A band-filling lower bound for the Hubbard model on the chain of face-sharing octahedra at n = 1

Spin-½ electrons move on an infinite one-dimensional lattice with sites A, B and C in each cell. Each cell's bonds, with the far end's cell offset in brackets, are of two types:
  α (in triangles): A–B, A–C, B–C, with t = 1
  β (between triangles): A–B(1), A–C(1), B–A(1), B–C(1), C–A(1), C–B(1), with t = 0.5
Each site has six bonds.

  H = −Σ_bonds t T_ij + Σ_sites U d_i,

with T_ij = Σ_σ (c†_iσ c_jσ + h.c.), n_i = n_i↑ + n_i↓ and d_i = n_i↑ n_i↓. Here U = 4. There is n = 1 electron per site, and e is the ground-state energy per site. How well does Pauli's principle for the Hubbard operators bound e?

Bounds are rounded outwards (lower ones down, upper ones up). Gaps and percentages come from the printed numbers.

All sites are equivalent, so a ground state averaged over lattice symmetries and spin rotations has ⟨n_iσ⟩ = 1/2. Split c_σ into ξ_σ = c_σ(1 − n_−σ) and η_σ = c_σ n_−σ. Their mean anticommutators are 1/2 and 1/2, with no cross term. On a site Σ_σ η†η = 2d and ξ†η = 0, so for any μ and λ, H − μN is a quadratic form in (ξ, η). Each level ε of the hopping matrix gives it the block [[ε − μ, ε − λ], [ε − λ, ε − μ + 2]]. Since 0 ≤ A†A ≤ {A, A†} for any sum A of these operators, the matching block of occupations lies between 0 and diag(1/2, 1/2). Its least energy f is the sum of the negative eigenvalues of that diagonal matrix times the form's block. They solve E² − τE + D = 0, with τ the product's trace and D its determinant. With both spins,
  e ≥ μ + 2 avg f(ε),
where avg is the mean over the levels.

At wave number k the levels solve ε³ − (4.5 + 6 cos k + 1.5 cos 2k)ε + 5 + 7.5 cos k + 3 cos 2k + 0.5 cos 3k = 0. Let w sum the products of t over the walks of j steps from A to each site. By j:
    1: 1 on B, C; 0.5 on B(−1), C(−1), B(1), C(1). Σw² = 3.
    2: 3 on A; 2 on A(−1), A(1); 1.5 on B, C; 1 on B(−1), C(−1), B(1), C(1); 0.5 on A(−2), A(2); 0.25 on B(−2), C(−2), B(2), C(2). Σw² = 26.25.
    3: 7.5 on B, C; 5.625 on B(−1), C(−1), B(1), C(1); 5 on A; 3.75 on A(−1), A(1); 2.25 on B(−2), C(−2), B(2), C(2); 1.5 on A(−2), A(2); 0.375 on B(−3), C(−3), B(3), C(3); 0.25 on A(−3), A(3). Σw² = 317.625.
    4: 26.25 on A; 21.875 on B, C; 21 on A(−1), A(1); 17.5 on 4 sites; 10.5 on A(−2), A(2); 8.75 on 4 sites; 3 on A(−3), A(3); 2.5 on 4 sites; 0.375 on A(−4), A(4); 0.3125 on 4 sites. Σw² ≈ 4323.5.
The moment M_j = avg ε^j is (−1)^j w at the start, and M_2j = Σw². These and longer walks give M_1 = 0, M_2 = 3, M_3 = −5, M_4 = 26.25, M_5 = −78.75, M_6 = 317.625, M_7 = −1126.125 and M_8 ≈ 4323.5. Numbers marked ≈ are rounded from exact fractions, which the later steps use.

A site's |t| add up to 4, so x = ε/4 lies in [−1, 1], and any polynomial p(x) ≤ f there gives a bound. It suffices that p ≤ 0, p ≤ τ and p² − τp + D ≥ 0, which exact root isolation confirms. The mean of x^j is M_j/4^j, shown rounded where it is long.
  μ = 0.9, λ = 0: τ = ε + 0.1, D = 0.05ε − 0.2475, p = −2x² + 2x − 0.576, and 0.9 + 2(−0.576 − 2 × 0.1875) gives e ≥ −1.0020.
  μ = 1.2, λ = 0.4: τ = ε − 0.2, D = 0.1ε − 0.28, p = 0.202x⁴ − 1.106x³ − 2.385x² + 2.599x − 0.681, and 1.2 + 2(−0.681 − 2.385 × 0.1875 − 1.106 × (−0.078125) + 0.202 × 0.10254) gives e ≥ −0.8422.
  μ = 1.4, λ = 0.3: τ = ε − 0.4, D = −0.05ε − 0.2325, p = −1.438x⁶ + 0.333x⁵ + 3.023x⁴ − 0.642x³ − 3.15x² + 2.462x − 0.737, and 1.4 + 2(−0.737 − 3.15 × 0.1875 − 0.642 × (−0.078125) + 3.023 × 0.10254 + 0.333 × (−0.076904) − 1.438 × 0.077545) gives e ≥ −0.8093.
For the last, with each entry rounded from its exact value:
ε | τ | D | roots | f | p
−4 | −4.400 | −0.033 | −4.407, 0.007 | −4.407 | −4.455
−3 | −3.400 | −0.083 | −3.424, 0.024 | −3.424 | −3.463
−2 | −2.400 | −0.133 | −2.454, 0.054 | −2.454 | −2.519
−1 | −1.400 | −0.183 | −1.520, 0.120 | −1.520 | −1.528
0 | −0.400 | −0.233 | −0.722, 0.322 | −0.722 | −0.737
1 | 0.600 | −0.283 | −0.310, 0.910 | −0.310 | −0.317
2 | 1.600 | −0.333 | −0.186, 1.786 | −0.186 | −0.197
3 | 2.600 | −0.383 | −0.140, 2.740 | −0.140 | −0.154
4 | 3.600 | −0.433 | −0.116, 3.716 | −0.116 | −0.149

Upper bounds come from trial states. Uncorrelated sites, filled at random so as to minimize just the on-site terms, have energy 0. A Hartree–Fock state in a doubled cell (local spins up to 0.41, hardly any net spin, densities that differ by up to 0.12 on equivalent sites) gives e ≤ −0.4641. Matrix-product states of bond dimension 16, 40 and 100 give e ≤ −0.5303, −0.5459 and −0.5540. A gap is the distance from a lower bound to −0.5540, relative to the energy 0.5540 gained over the uncorrelated sites.

Higher degrees use longer walks:
highest degree allowed | μ | λ | lower bound | gap | seconds
2 | 0.9 | 0 | −1.0020 | 81% | 0.3
4 | 1.2 | 0.4 | −0.8422 | 52% | 0.2
6 | 1.4 | 0.3 | −0.8093 | 46% | 0.3
8 | 1.32 | 0.33 | −0.7804 | 41% | 0.3
12 | 1.33 | 0.33 | −0.7782 | 40% | 0.6
16 | 1.37 | 0.33 | −0.7775 | 40% | 0.8
24 | 1.36 | 0.33 | −0.7774 | 40% | 5

Bounding the two parts of H separately gives −1.3108 for the free band (at degree 24) and 0 for the on-site term, a gap of 137%. The table's last row closes 70% of that. With λ = μ, so that no multiple of ξ†η = 0 is added to H − μ Σ c†c, degree 24 gives −1.0038 in place of −0.7774.

Anderson's bound instead spreads one cell of H − μN over equivalent terms of an operator h on the sites A0 B0 C0 A1 B1 C1, numbered from 1, and takes its lowest level over all particle numbers. Sites are named by position, so B1 is site B of cell 1. The best weights, at μ = 2.44, round to
  h = −3(T_12 + T_13 + T_23 + T_45 + T_46 + T_56)/6 − 3(T_15 + T_16 + T_24 + T_26 + T_34 + T_35)/6 + 12(d_1 + d_2 + d_3 + d_4 + d_5 + d_6)/6 − 7.32(n_1 + n_2 + n_3 + n_4 + n_5 + n_6)/6.
With 0, 1, 2, … electrons the lowest levels are about 0.00, −3.22, −6.20, −7.19, −8.19, −9.15, −9.316, −9.16, −8.97, −7.59, −6.20, −4.42, −2.64. The proved minimum gives e ≥ [−9.3161 + 2.44 × 3]/3 ≥ −0.6654.
Below, U varies, and new upper bounds are from mean-field states.
U | separate parts | degree 24 | cluster | upper bound
1 | −1.3108 | −1.1084 | −1.1243 | −1.0501
2 | −1.3108 | −0.9693 | −0.9424 | −0.8015
4 | −1.3108 | −0.7774 | −0.6654 | −0.5540
8 | −1.3108 | −0.5503 | −0.4083 | −0.2641
16 | −1.3108 | −0.3355 | −0.2347 | −0.1383
The cluster beats the degree-24 bound at U = 2, 4, 8 and 16.

Result: −0.6654 ≤ e ≤ −0.5540, a gap of 20%. The lower bound comes from the cluster, as worked above. The best mean-field energy found, −0.4641, is too high by 0.0899 to 0.2013.